Anticommutation bounds for Ising bonds with mixed axes on a ring of 6 with second-neighbour bonds

With Pauli matrices X, Y, Z on 6 sites, H is the sum of
−XᵢXⱼ on i–j = 1–2, 1–6, 2–3, 3–4, 4–5, 5–6
−2ZᵢZⱼ on i–j = 1–3, 1–5, 2–4, 2–6, 3–5, 4–6
Bound its lowest eigenvalue E₀.

Bounds, including those on the stars' eigenvalues, are rounded outwards (lower ones down, upper ones up). Percentages come from the printed bounds.

The 12 terms alone give E₀ ≥ −6×1 − 6×2 = −18. If strings P anticommute in pairs, (Σ cP)² = Σ c². Split H into such groups, and add up their minima:
  −X₁X₂ − 2Z₁Z₅ ≥ −√5
  −X₁X₆ − 2Z₁Z₃ ≥ −√5
  −X₂X₃ − 2Z₂Z₄ ≥ −√5
  −X₃X₄ − 2Z₃Z₅ ≥ −√5
  −X₄X₅ − 2Z₄Z₆ ≥ −√5
  −X₅X₆ − 2Z₂Z₆ ≥ −√5
So E₀ ≥ −6×√5 ≥ −13.417.

Or split H into stars, each with half of each of one site's bonds. Their lowest eigenvalues are at least −2.237 for {1…6}, so E₀ ≥ −13.422.

From above, take a stabilizer state with Z₁Z₃ = Z₁Z₅ = Z₂Z₄ = Z₂Z₆ = +1. Then Z₃Z₅ = Z₁Z₃·Z₁Z₅ = +1 and Z₄Z₆ = Z₂Z₄·Z₂Z₆ = +1. The other 6 terms average 0, as each anticommutes with one of these (X₁X₂ with Z₁Z₃, X₁X₆ with Z₁Z₃, X₂X₃ with Z₁Z₃, X₃X₄ with Z₁Z₃, X₄X₅ with Z₁Z₅, X₅X₆ with Z₁Z₅). So E₀ ≤ −6×2 = −12.

Diagonalization certifies −12.44514 ≤ E₀ ≤ −12.44513. Relative to that upper bound, the groups are 7.8% off, the stars 7.8% and the stabilizer state 3.6%. A moment bound minimizes ⟨H⟩ requiring only ⟨O†O⟩ ≥ 0, for O in the span of 1 and:
  the 18 single Paulis (5 moments after symmetry): no gain over −18
  the 12 terms, knowing only which anticommute (Lovász): E₀ ≥ −13.417, 7.8% off
  the terms, with their true products (8 moments): E₀ ≥ −13.055, 4.9% off
  + all strings on a site or bond (27 moments): E₀ ≥ −12.556, 0.89% off
  + products of touching terms (30 moments): E₀ ≥ −12.44514, <0.001% off
  + products of any two terms (37 moments, 0.1 s): E₀ ≥ −12.44514, <0.001% off

Uncertified means of each type of term:
term | Lovász | last relaxation | a ground state
XX | 0.447 | 0.167 | 0.167
ZZ | 0.894 | 0.954 | 0.954